Ground-state bootstrap of a circuit of five Josephson junctions on four islands

Superconducting islands 1, 2, 3 and 4 and the ground, 0, are joined by the junctions 1–3, 2–0, 2–3, 3–4 and 4–0. A junction of the default area, 1, has capacitance C and Josephson energy 1, in units of e²/2C. A further capacitance C joins each of 1–2, 2–3 and 3–4. H = 4nᵀc⁻¹n + V, where c is the capacitance matrix in units of C, nⱼ = −i ∂/∂φⱼ counts Cooper pairs, with no cut-off, and
  V = −cos φ₂ − cos φ₄ − cos(φ₁ − φ₃) − cos(φ₂ − φ₃) − cos(φ₃ − φ₄).
Bound the ground energy E₀ on both sides.

Bounds, including derived ones, are rounded outwards (lower ones down, upper ones up). Gaps and growth factors come from the printed numbers.

Here c = [2, −1, −1, 0; −1, 4, −2, 0; −1, −2, 5, −2; 0, 0, −2, 3], so the charging energy is (128n₁² + 136n₁n₂ + 144n₁n₃ + 96n₁n₄ + 76n₂² + 120n₂n₃ + 80n₂n₄ + 84n₃² + 112n₃n₄ + 76n₄²)/29. The ground state is invariant under (φ₁, φ₂, φ₃, φ₄) → (−φ₁, −φ₂, −φ₃, −φ₄). For an angle θ, write i[H, θ] = 2κm with [θ, m] = i, and V′ = i[m, V]. The stationarity of m sin tθ is the recursion 2κt⟨m cos tθ m⟩ = ⟨V′ sin tθ⟩ − ½κt³⟨cos tθ⟩. For instance, at t = 1:
  θ = φ₁ − φ₃: κ = 68/29, m = (14n₁ + 2n₂ − 3n₃ − 2n₄)/17, V′ = (2 sin φ₂ − 2 sin φ₄ + 17 sin(φ₁ − φ₃) + 5 sin(φ₂ − φ₃) − sin(φ₃ − φ₄))/17
    ⟨m cos θ m⟩ = (493 + 29⟨cos(φ₁ − φ₄)⟩ − 1156⟨cos(φ₁ − φ₃)⟩ + 145⟨cos(φ₁ − φ₂)⟩ − 58⟨cos(φ₁ + φ₂ − φ₃)⟩ + 58⟨cos(φ₁ − φ₃ + φ₄)⟩ − 58⟨cos(φ₁ − φ₃ − φ₄)⟩ + 58⟨cos(φ₁ − φ₂ − φ₃)⟩ − 493⟨cos(2φ₁ − 2φ₃)⟩ − 145⟨cos(φ₁ + φ₂ − 2φ₃)⟩ − 29⟨cos(φ₁ − 2φ₃ + φ₄)⟩)/4624
  θ = φ₂: κ = 76/29, m = (17n₁ + 19n₂ + 15n₃ + 10n₄)/19, V′ = (19 sin φ₂ + 10 sin φ₄ + 2 sin(φ₁ − φ₃) + 4 sin(φ₂ − φ₃) + 5 sin(φ₃ − φ₄))/19
    ⟨m cos θ m⟩ = (551 − 1444⟨cos φ₂⟩ + 116⟨cos φ₃⟩ − 551⟨cos 2φ₂⟩ − 290⟨cos(φ₂ + φ₄)⟩ + 290⟨cos(φ₂ − φ₄)⟩ − 58⟨cos(φ₁ + φ₂ − φ₃)⟩ + 58⟨cos(φ₁ − φ₂ − φ₃)⟩ − 116⟨cos(2φ₂ − φ₃)⟩ − 145⟨cos(φ₂ + φ₃ − φ₄)⟩ + 145⟨cos(φ₂ − φ₃ + φ₄)⟩)/5776

For a real periodic F, H is the local energy ε = (H exp F)/exp F plus a positive form in the operators ∂ⱼ − ∂ⱼF. Take
  F = 0.25 cos φ₂ + 0.25 cos φ₄ + 0.28 cos(φ₁ − φ₃) + 0.38 cos(φ₂ − φ₃) + 0.38 cos(φ₃ − φ₄)
  ∂₁F = −0.28 sin(φ₁ − φ₃)
  ∂₂F = −0.25 sin φ₂ − 0.38 sin(φ₂ − φ₃)
  ∂₃F = 0.28 sin(φ₁ − φ₃) + 0.38 sin(φ₂ − φ₃) − 0.38 sin(φ₃ − φ₄)
  ∂₄F = −0.25 sin φ₄ + 0.38 sin(φ₃ − φ₄)
  ε = (−68846 − 50000 cos φ₂ − 17100 cos φ₃ − 50000 cos φ₄ − 2128 cos(φ₁ − φ₄) − 49800 cos(φ₁ − φ₃) − 10640 cos(φ₁ − φ₂) + 11875 cos 2φ₂ + 12500 cos(φ₂ + φ₄) − 18276 cos(φ₂ − φ₄) − 69000 cos(φ₂ − φ₃) − 53800 cos(φ₃ − φ₄) + 11875 cos 2φ₄ + 2800 cos(φ₁ + φ₂ − φ₃) − 2800 cos(φ₁ − φ₃ + φ₄) + 2800 cos(φ₁ − φ₃ − φ₄) − 2800 cos(φ₁ − φ₂ − φ₃) + 7600 cos(2φ₂ − φ₃) + 9500 cos(φ₂ + φ₃ − φ₄) − 17100 cos(φ₂ − φ₃ + φ₄) + 7600 cos(φ₂ − φ₃ − φ₄) + 9500 cos(φ₃ − 2φ₄) + 13328 cos(2φ₁ − 2φ₃) + 10640 cos(φ₁ + φ₂ − 2φ₃) + 2128 cos(φ₁ − 2φ₃ + φ₄) + 14440 cos(2φ₂ − 2φ₃) + 5776 cos(φ₂ − 2φ₃ + φ₄) + 17328 cos(2φ₃ − 2φ₄))/145000
A sum of squares proves ε ≥ −2.03, so E₀ ≥ −2.03.

At level L, an operator O combines products of up to L of V's exponentials, and of up to L − 1 with one nⱼ. Every state has ⟨O†O⟩ ≥ 0, and the ground state is stationary and has ⟨O†[H, O]⟩ ≥ 0 too. The least and greatest ⟨H⟩ that they allow bound E₀, by exactly checked semidefinite duals. The gap is from the lower bound to the best trial energy, relative to the energy gained from V, −E₀ ≈ 1.27.

L | operators | lower, from ⟨O†O⟩ alone | lower | upper | gap | seconds
1 | 15 | −1.86 | −1.59 | none | 0.25 | 0.2
2 | 99 | −1.333 | −1.288 | 0.81 | 0.012 | 130

Trial states give E₀ ≤ −0.46 (a product state) and E₀ ≤ −1.273 (all |nⱼ| ≤ 6). With constraints left out at level 2:

restriction | lower | distance from the best trial energy grows by
⟨O†[H, O]⟩ ≥ 0 only at level 1, stationarity kept | −1.328 | ×3.7
no product of two exponentials | −1.364 | ×6.1
no new operator uses φ₄ | −1.327 | ×3.6

The constraints bound other means too. The last two columns are uncertified.

mean of | certified at level 2, with ⟨H⟩ ≤ the trial energy | an optimum of ⟨O†O⟩ ≥ 0 at level 1 | product state
cos(φ₁ − φ₃) | [0.347, 0.443] | 0.50 | 0.018
cos φ₂ | [0.410, 0.503] | 0.56 | 0.41

With a flux phase of π on junction 3–4 instead, level 2 and a trial state put E₀ in [−1.0255, −1.0207], higher by at least 0.247. The harmonic approximation min V + ½Σω, with min V ≈ −5 and ω ≈ 1.57, 2.17, 2.46, 2.83, gives −0.485, which is provably too high.